Ising model on the flattened diamond lattice, with J₁, J₂, J₃ and J₅

The infinite flattened diamond lattice has sites (0,0,0), (1,1,1), repeated with periods (0,0,4), (2,0,2) and (0,2,2), with metric R² = 7x² + 7y² + z². Each site has a spin σ = ±1, and H = Σ J σᵢσⱼ, counting each pair once, with couplings labelled by symmetry class.

class | R² | example | pairs per site
1 | 15 | (0,0,0) to (1,1,1) | 2
2 | 16 | (0,0,0) to (0,0,4) | 1
3 | 23 | (0,0,0) to (−1,1,3) | 2
5 | 39 | (0,0,0) to (1,1,5) | 2

Bound the ground-state energy per site, E₀, for (J₁, J₂, J₃, J₅) = (4, −1, −1, −1), (−5, 3, 3, −1), (4, 3, −2, 1) and (4, −1, 2, −1).

With spatial averages C = ⟨σᵢσⱼ⟩, the energy per site is E = 2J₁C₁ + J₂C₂ + 2J₃C₃ + 2J₅C₅. An inequality that holds in every state of a small cluster can be averaged over all the cluster's symmetry images. That makes it a linear constraint on these moments in any configuration, periodic or not. Below, a, b, c, … are the values on a cluster's sites, in order, and brackets give the classes of their pairs. Each step adds a constraint that the last optimum violates, and minimizes E again. The steps were picked from a wider search, with the final certificate known.

For (4, −1, −1, −1), E = 8C₁ − C₂ − 2C₃ − 2C₅. Term by term, E ≥ −13 at the moments (C₁, C₂, C₃, C₅) = (−1, 1, 1, 1).
On the triangle a (0,0,−4), b (0,0,0), c (1,1,1) [bc in class 1; ab in 2; ac in 5], ⟨(b+c−a)²⟩ = 3 + 2C₁ − 2C₂ − 2C₅ ≥ 1, as the sum is odd, so L₁ = 1 + C₁ − C₂ − C₅ ≥ 0. It was −2 at the last optimum; now linear programming gives E ≥ −11 at (−1, −1, 1, 1).
On the tetrahedron a (2,0,2), b (1,−1,−1), c (0,0,0), d (1,1,1) [bc, cd, da in 1; ab in 3], one of a = b, b ≠ c, c ≠ d, d ≠ a must fail. Their failure rates obey (1 − C₃)/2 + 3(1 + C₁)/2 ≥ 1, or L₂ = 2 + 3C₁ − C₃ ≥ 0. It was −2; now E ≥ −7 at (−1, −1, −1, 1).
On (0,0,0), (1,1,1), (0,0,4) [ab in 1; ac in 2; bc in 3], (a+b+c)² ≥ 1 gives L₃ = 1 + C₁ + C₂ + C₃ ≥ 0. It was −2; now E ≥ −33/5 at (−3/5, −3/5, 1/5, 1).
The certificate is E + 33/5 = (6/5)L₁ + (11/5)L₂ + (1/5)L₃ + (4/5)(1 − C₅), in which no term is negative. From above, a search of periodic cells suggests σ = −1 only where z ≡ 0, 2 mod 5 (10-site cell). Per cell 16 of 20, 8 of 10, 8 of 20 and 0 of 20 pairs are antiparallel, which matches the optimum, so E₀ = −33/5.
Relative to the ordering energy (a uniformly random configuration’s energy minus this one’s), 33/5, the gap went 97%, 67%, 6.1%, 0, and dropping one constraint reopens it to 36% (L₁), 67% (L₂) or 6.1% (L₃). For general couplings the multipliers are (2J₁ − 4J₂ + 6J₃)/5 on L₁, (2J₁ + J₂ − 4J₃)/5 on L₂, (2J₁ + J₂ + 6J₃)/5 on L₃ and (4J₂ − 2J₁ − 6J₃ − 10J₅)/5 on (1 − C₅). Varying J₅ alone, the proof holds for J₅ ≤ −3/5. Above −3/5 the structure is beaten by σ = −1 only where x ≡ 0 mod 2 (2-site cell), with moments (−1, 1, −1, −1).

For (−5, 3, 3, −1), E = −10C₁ + 3C₂ + 6C₃ − 2C₅. With L₁ to L₃, E ≥ −21 at (1, −1, −1, 1).
On the sites of L₁, (a+b−c)² ≥ 1 gives L₄ = 1 − C₁ + C₂ − C₅ ≥ 0. It was −2; now E ≥ −17 at (1, −1, −1, −1).
On the tetrahedron a (2,0,2), b (1,1,1), c (0,0,0), d (1,−1,−1) [ab, bc, cd in 1; da in 3], one of a = b, b = c, c = d, d ≠ a must fail. Their failure rates obey 3(1 − C₁)/2 + (1 + C₃)/2 ≥ 1, or L₅ = 2 − 3C₁ + C₃ ≥ 0. It was −2; now E ≥ −11 at (1/3, −1/3, −1, 1/3).
The certificate is E + 11 = L₃ + 2L₄ + 3L₅ + 2(1 + C₃). Take σ = −1 only where z ≡ 0, 1, 5 mod 6 (6-site cell). Per cell 4 of 12, 4 of 6, 12 of 12 and 4 of 12 pairs are antiparallel, which matches the optimum, so E₀ = −11.
Relative to the ordering energy, 11, the gap went 91%, 55%, 0, and dropping one constraint reopens it to 6.1% (L₃), 18% (L₄) or 55% (L₅). As C₂ = −1/3 + L₃ + (1/3)L₅ − (4/3)(1 + C₃), any configuration within ε of E₀ has −1/3 − (2/3)ε ≤ C₂ ≤ −1/3 + ε.

For (4, 3, −2, 1), E = 8C₁ + 3C₂ − 4C₃ + 2C₅. With L₁ to L₅, E ≥ −35/3 at (−1/3, −1, 1, −1).
On the sites of L₁, (a+b+c)² ≥ 1 gives L₆ = 1 + C₁ + C₂ + C₅ ≥ 0. It was −4/3; now E ≥ −9 at (−1/3, −1, 1, 1/3).
On the sites of L₃, (a−b+c)² ≥ 1 gives L₇ = 1 − C₁ + C₂ − C₃ ≥ 0. It was −2/3; now E ≥ −25/3 at (−1/3, −1/3, 1, −1/3).
The certificate is E + 25/3 = (7/3)L₂ + 2L₆ + L₇ + (2/3)(1 − C₃). Take σ = −1 only where z ≡ 0 mod 3 (6-site cell). Per cell 8 of 12, 4 of 6, 0 of 12 and 8 of 12 pairs are antiparallel, which matches the optimum, so E₀ = −25/3.
Relative to the ordering energy, 25/3, the gap went 40%, 8.0%, 0, and dropping one constraint reopens it to 56% (L₂), 32% (L₆) or 8.0% (L₇). The simpler choice of σ = −1 only where x + y − z ≡ 0, 5 mod 8 (4-site cell) has moments (−1/2, −1, 1/2, 1/2), so the certificate's nonzero term is 1 − C₃ = 1/2, and it lies (2/3)·(1/2) = 1/3 above the lower bound.

For (4, −1, 2, −1), E = 8C₁ − C₂ + 4C₃ − 2C₅. With L₁ to L₇, E ≥ −11 at (−1, 1, −1, −1).
The certificate is E + 11 = 2L₁ + L₃ + 5(1 + C₁) + 3(1 + C₃). Take σ = −1 only where x ≡ 0 mod 2 (2-site cell). Per cell 4 of 4, 0 of 2, 4 of 4 and 4 of 4 pairs are antiparallel, which matches the optimum, so E₀ = −11.
Relative to the ordering energy, 11, dropping one constraint reopens the gap to 36% (L₁) or 18% (L₃). For general couplings the multipliers are −2J₅ on L₁, J₂ − 2J₅ on L₃, 2J₁ − J₂ + 4J₅ on (1 + C₁) and 2J₃ + 2J₅ − J₂ on (1 + C₃). Varying J₅ alone, the proof holds for −9/4 ≤ J₅ ≤ −1/2.

The searches whose results were kept took 0.5 s.